Energy bounds for the spin-3/2 XX chain with bonds from the substitution A → AAB, B → BAA

An infinite chain has spins Sₙ of length 3/2 (ħ = 1). A bond of type A adds 0.5 (SˣₙSˣₙ₊₁ + SʸₙSʸₙ₊₁) to H, and one of type B adds SˣₙSˣₙ₊₁ + SʸₙSʸₙ₊₁. The letters are those of the infinite word that A → AAB, B → BAA generates. Bound the ground-state energy per site, e.

Bounds are rounded outwards (lower ones down, upper ones up). Gaps come from the printed bounds.

The word begins AABAABBAAAABAABBAABAAAAB. The letter counts transform by [[2, 2], [1, 1]], with leading eigenvalue 3, so A and B have frequencies 2/3 and 1/3. Counting longer words in the substituted ones gives theirs likewise. Share each term equally among the windows of three spins that hold it. H is the sum of the windows' operators, so e is at least the mean of their lowest levels.

bonds | frequency | operator | lowest level
AA | 5/12 | 0.25 (Sˣ₁Sˣ₂ + Sʸ₁Sʸ₂) + 0.25 (Sˣ₂Sˣ₃ + Sʸ₂Sʸ₃) | −1.2721
AB | 1/4 | 0.25 (Sˣ₁Sˣ₂ + Sʸ₁Sʸ₂) + 0.5 (Sˣ₂Sˣ₃ + Sʸ₂Sʸ₃) | −1.9174
BA | 1/4 | 0.5 (Sˣ₁Sˣ₂ + Sʸ₁Sʸ₂) + 0.25 (Sˣ₂Sˣ₃ + Sʸ₂Sʸ₃) | −1.9174
BB | 1/12 | 0.5 (Sˣ₁Sˣ₂ + Sʸ₁Sʸ₂) + 0.5 (Sˣ₂Sˣ₃ + Sʸ₂Sʸ₃) | −2.5443

So e ≥ −1.7008.

On four spins equal shares give −1.6833. Shares may depend on the word, if they still add up along the chain. These optimized and rounded ones do better:

bonds | frequency | operator | lowest level
AAA | 1/6 | 0.1 (Sˣ₁Sˣ₂ + Sʸ₁Sʸ₂) + 0.3 (Sˣ₂Sˣ₃ + Sʸ₂Sʸ₃) + 0.1 (Sˣ₃Sˣ₄ + Sʸ₃Sʸ₄) | −1.2535
AAB | 1/4 | 0.1 (Sˣ₁Sˣ₂ + Sʸ₁Sʸ₂) + 0.1 (Sˣ₂Sˣ₃ + Sʸ₂Sʸ₃) + 0.1 (Sˣ₃Sˣ₄ + Sʸ₃Sʸ₄) | −0.7553
ABA | 1/6 | 0.3 (Sˣ₁Sˣ₂ + Sʸ₁Sʸ₂) + 0.8 (Sˣ₂Sˣ₃ + Sʸ₂Sʸ₃) + 0.3 (Sˣ₃Sˣ₄ + Sʸ₃Sʸ₄) | −3.5057
ABB | 1/12 | 0.3 (Sˣ₁Sˣ₂ + Sʸ₁Sʸ₂) + 0.6 (Sˣ₂Sˣ₃ + Sʸ₂Sʸ₃) + 0.3 (Sˣ₃Sˣ₄ + Sʸ₃Sʸ₄) | −3.0013
BAA | 1/4 | 0.1 (Sˣ₁Sˣ₂ + Sʸ₁Sʸ₂) + 0.1 (Sˣ₂Sˣ₃ + Sʸ₂Sʸ₃) + 0.1 (Sˣ₃Sˣ₄ + Sʸ₃Sʸ₄) | −0.7553
BBA | 1/12 | 0.3 (Sˣ₁Sˣ₂ + Sʸ₁Sʸ₂) + 0.6 (Sˣ₂Sˣ₃ + Sʸ₂Sʸ₃) + 0.3 (Sˣ₃Sˣ₄ + Sʸ₃Sʸ₄) | −3.0013

So e ≥ −1.6711.

From above, cut the chain into blocks in symmetrized ground states, so that cut bonds average to zero. For example, open blocks have ground energies −1.401 for A, −2.803 for B, −3.777 for AAA, −5.083 for AAB, −5.002 for ABA and −6.271 for ABB. Optimized cuts give e ≤ −0.934 for blocks of up to 2 spins, −1.345 for 4, −1.450 for 6 and −1.484 for 8. With up to six, the main blocks are AAABA (25% of the spins), BAABB (25%) and BAABA (17%). After 6 substitutions A and B become blocks of 729 and 729 spins that tile the chain with the frequencies of A and B. On them, matrix-product states of bond dimension 16 have energies of at most −1177.76 and −1176.62, so the mean energy over the mean length gives e ≤ −1.615.

In the optimized lower bounds below, each window may pass to the next any operator on their common spins, which can beat the shares printed above. A gap is the distance to −1.615, as a fraction of |e| ≈ 1.615.

spins | words | equal shares | gap | optimized | gap | time
3 | 4 | −1.7008 | 5.3% | −1.696 | 5.0% | 0.6 s
4 | 6 | −1.6833 | 4.2% | −1.666 | 3.2% | 3 s

Hence −1.666 ≤ e ≤ −1.615. The lower bound comes from the optimized windows of four spins in this table, by a separate certificate that is not printed.